A decomino in the magnetic field B = 2

■ · · ·
■ ■ · ·
■ ■ ■ ■
■ ■ ■ ·

These unit squares have the origin at the picture's lower left corner. Bound the lowest eigenvalue λ₁ of the continuum (−i∇ − A)², with curl A = B and hard walls.

Bounds, including that on |A|, are rounded outwards (lower ones down, upper ones up). Percentages come from the printed bounds.

The flux is 2×10/2π = 3.18 quanta. Take A = B(−0.5y + 1, 0.5x − 0.8).

hull corner | A/B | squared
(0, 4) | (−1, −0.8) | 1.64
(0, 0) | (1, −0.8) | 1.64
(3, 0) | (1, 0.7) | 1.49
(4, 1) | (0.5, 1.2) | 1.69
(4, 2) | (0, 1.2) | 1.44
(1, 4) | (−1, −0.3) | 1.09

So |A| ≤ 1.3B, and by the triangle inequality no √λₙ moves faster than 1.3 per unit of B. If the bound so carried for level n exceeds Ritz value n − 1, Lehmann–Goerisch restores tight lower bounds below n. Each step thus spends at least one level. At B = 0, where Lehmann–Goerisch starts the chain from Liu's bound on a higher level, 2.6736 ≤ λ₁ ≤ 2.6739. Each row carries one bound to the next field, checks it against the Ritz value below it, and encloses λ₁ there.

at the old B | new B | carried bound | Ritz | λ₁
λ₃₁ ≥ 48.99 | 0.02 | (√48.99 − 0.026)² ≥ 48.62 | λ₃₀ ≤ 47.11 | 2.673 to 2.674
λ₂₉ ≥ 45.42 | 0.04 | (√45.42 − 0.026)² ≥ 45.07 | λ₂₈ ≤ 43.75 | 2.673 to 2.674
λ₂₅ ≥ 41.89 | 0.1 | (√41.89 − 0.078)² ≥ 40.88 | λ₂₄ ≤ 39.98 | 2.674 to 2.675
λ₂₄ ≥ 39.59 | 0.14 | (√39.59 − 0.052)² ≥ 38.93 | λ₂₃ ≤ 38.06 | 2.675 to 2.677
λ₂₂ ≥ 37.07 | 0.16 | (√37.07 − 0.026)² ≥ 36.75 | λ₂₁ ≤ 36.07 | 2.676 to 2.677
λ₂₁ ≥ 35.75 | 0.28 | (√35.75 − 0.156)² ≥ 33.90 | λ₂₀ ≤ 33.27 | 2.682 to 2.684
λ₁₉ ≥ 32.38 | 0.42 | (√32.38 − 0.182)² ≥ 30.34 | λ₁₈ ≤ 29.70 | 2.694 to 2.695
λ₁₈ ≥ 29.54 | 0.46 | (√29.54 − 0.052)² ≥ 28.97 | λ₁₇ ≤ 28.52 | 2.698 to 2.699
λ₁₇ ≥ 28.29 | 0.5 | (√28.29 − 0.052)² ≥ 27.73 | λ₁₆ ≤ 27.33 | 2.702 to 2.704
λ₁₆ ≥ 27.22 | 0.54 | (√27.22 − 0.052)² ≥ 26.68 | λ₁₅ ≤ 26.38 | 2.707 to 2.709
λ₁₅ ≥ 26.18 | 0.66 | (√26.18 − 0.156)² ≥ 24.60 | λ₁₄ ≤ 24.24 | 2.724 to 2.725
λ₁₄ ≥ 24.14 | 0.72 | (√24.14 − 0.078)² ≥ 23.37 | λ₁₃ ≤ 23.15 | 2.734 to 2.735
λ₁₃ ≥ 22.94 | 0.88 | (√22.94 − 0.208)² ≥ 20.99 | λ₁₂ ≤ 20.78 | 2.764 to 2.765
λ₁₂ ≥ 20.73 | 0.94 | (√20.73 − 0.078)² ≥ 20.02 | λ₁₁ ≤ 19.82 | 2.776 to 2.778
λ₁₁ ≥ 19.70 | 1.06 | (√19.70 − 0.156)² ≥ 18.33 | λ₁₀ ≤ 18.24 | 2.804 to 2.806
λ₁₀ ≥ 18.16 | 1.24 | (√18.16 − 0.234)² ≥ 16.22 | λ₉ ≤ 16.07 | 2.852 to 2.854
λ₉ ≥ 16.00 | 1.32 | (√16.00 − 0.104)² ≥ 15.17 | λ₈ ≤ 15.03 | 2.876 to 2.877
λ₈ ≥ 14.98 | 1.48 | (√14.98 − 0.208)² ≥ 13.41 | λ₇ ≤ 13.22 | 2.927 to 2.928
λ₇ ≥ 13.19 | 1.52 | (√13.19 − 0.052)² ≥ 12.81 | λ₆ ≤ 12.57 | 2.941 to 2.942
λ₆ ≥ 12.52 | 1.78 | (√12.52 − 0.338)² ≥ 10.24 | λ₅ ≤ 10.07 | 3.038 to 3.040
λ₄ ≥ 9.951 | 2 | (√9.951 − 0.286)² ≥ 8.228 | λ₃ ≤ 7.059 | 3.13224 to 3.13255

After 21 steps with 1331 quintic functions (14 s), 3.13224 ≤ λ₁ ≤ 3.13255, a width of 0.068% of the magnetic shift, which is about 3.13255 − 2.6736 = 0.45895. Also 5.005 ≤ λ₂ ≤ 5.007 and 7.054 ≤ λ₃ ≤ 7.059. The Landau bound λ₁ ≥ B reaches 64% of λ₁, and the diamagnetic bound, which is the field-free 2.6736, reaches 85%. Uncertified, the field-free state has the position covariance C ≈ [0.285, −0.068; −0.068, 0.278], so its shift B² det C/tr C ≈ 0.530 in the best linear gauge is 1.15 times the true one.